Chiral two-photon Rabi model with a Kerr term: lowest level of a sector

A doublet (σz = ±1, σ₊ = σ₋† = |↑⟩⟨↓|) couples to untruncated oscillators a and b. In units of a's quantum,
H = a†a + b†b + 2.5σz + 0.2a†²a² + 0.6(a²σ₊ + a†²σ₋) + 0.6(b†²σ₊ + b²σ₋).
Enclose the lowest energy E among the states that H connects to |1,0,↓⟩ (one quantum in a, none in b).

Bounds are rounded outwards (lower ones down, upper ones up). Gaps, misses and percentage errors come from the printed numbers.

a²σ₊ annihilates |1,0,↓⟩, and b†²σ₊ and a†²σ₋ alternately generate |1,0,↓⟩, |1,2,↑⟩, |3,2,↓⟩, |3,4,↑⟩, |5,4,↓⟩, …. In this chain d(n) = ⟨n|H|n⟩ and β(n) = ⟨n−1|H|n⟩², counting sites from 0.
|2j+1,2j,↓⟩: d(2j) = (2j+1) + 2j − 2.5 + 0.2(2j+1)(2j) = 0.8j² + 4.4j − 1.5, β(2j) = 0.36(2j+1)(2j).
|2j+1,2j+2,↑⟩: d(2j+1) = (2j+1) + (2j+2) + 2.5 + 0.2(2j+1)(2j) = 0.8j² + 4.4j + 5.5, β(2j+1) = 0.36(2j+2)(2j+1).
Thus d = −1.5, 5.5, 3.7, 10.7, 10.5, 17.5, 18.9, 25.9, … and β = 0, 0.72, 2.16, 4.32, 7.2, 10.8, 15.12, 20.16, ….

For any weight q > 0, a link can lower the energy by at most qψ(n)² + (β/q)ψ(n−1)², by a completed square. So H ≥ diag R, with R(n) = d(n) − q(n) − β(n+1)/q(n+1) and q(0) = 0. The weights q(2j) = 2j+1 and q(2j+1) = 2.5(2j+2) give, for n ≥ 1,
R(2j) = 0.8j² + 4.4j − 1.5 − (2j+1) − 0.144(2j+1) = 0.8j² + 2.112j − 2.644,
R(2j+1) = 0.8j² + 4.4j + 5.5 − 2.5(2j+2) − 0.36(2j+2) = 0.8j² − 1.32j − 0.22.
So R = −1.644, −0.22, 0.268, −0.74, 4.78, … and E ≥ R(0) = −1.644.

Now keep sites 0 to 3 exact. For the tail, q(2j) = 1.6(2j+1) and q(2j+1) = 2.5(2j+2) give, for n ≥ 1,
R(2j) = 0.8j² + 4.4j − 1.5 − 1.6(2j+1) − 0.144(2j+1) = 0.8j² + 0.912j − 3.244,
R(2j+1) = 0.8j² + 4.4j + 5.5 − 2.5(2j+2) − 0.225(2j+2) = 0.8j² − 1.05j + 0.05.
Beyond site 3, R(n) ≥ R(5) = 1.15 ≥ x = −1.6081, so there the pivots of H − x, eliminated inwards by p(n) = d(n) − x − β(n+1)/p(n+1), are at least q(n). From q(4) = 8, rounding down:
p(3): 12.3081 − 7.2/8 → 11.4081
p(2): 5.3081 − 4.32/11.4081 → 4.9294
p(1): 7.1081 − 2.16/4.9294 → 6.6699
p(0): 0.1081 − 0.72/6.6699 → 0.0001
All are positive, so E ≥ −1.6081. The state ψ = (200, −25, 8, −1) has Σψ² = 40690 and Σdψ² = −60000 + 3437.5 + 236.8 + 10.7 = −56315, and the links subtract 2(5000√0.72 + 200√2.16 + 8√4.32) ≥ 9106.4, so ⟨H⟩ ≤ (−56315 − 9106.4)/40690 ≤ −1.6078.

The coupling lowers the level by S = d(0) − E ≈ 0.108. Each row is a separate certificate, whose pivots keep more digits than the worked ones.
last site kept | lower (pivots) | upper (chain cut there) | gap/S | time
1 | −1.6082 | −1.6013 | 0.064 | 7 ms
2 | −1.60803 | −1.60745 | 0.0054 | 4 ms
3 | −1.607951 | −1.607911 | 3.7e-4 | 3 ms
4 | −1.6079379 | −1.6079361 | 1.7e-5 | 3 ms
5 | −1.60793753 | −1.60793742 | 1.0e-6 | 3 ms
6 | −1.6079374814 | −1.6079374783 | 2.9e-8 | 3 ms

The bound −1.644 misses by 33% of S, of which 70% is ⟨R⟩ − R(0) and 30% the dropped squares. Uncertified, ⟨a†a⟩ ≈ 1.00, ⟨b†b⟩ ≈ 0.0348 and ⟨σz⟩ ≈ −0.968.

Second-order perturbation theory about site 0 gives −1.5 − 0.72/7 ≈ −1.60286, which is too high by 4.7% of S. Fourth order adds (0.72/7²)(0.72/7 − 2.16/5.2) ≈ −0.00459, and the sum, −1.60745, is too high by 0.45% of S.

With the couplings scaled by λ, new round weights, and the miss and S taken from each row's upper bound:
λ | bound from the least R | E | its miss/S
0.25 | −1.50750 | [−1.50645, −1.50644] | 16%
0.5 | −1.53000 | [−1.52601, −1.52600] | 15%
1.5 | −1.8240 | [−1.7614, −1.7613] | 24%
2 | −2.220 | [−2.037, −2.036] | 34%
3 | −6.26 | [−4.59, −4.58] | 55%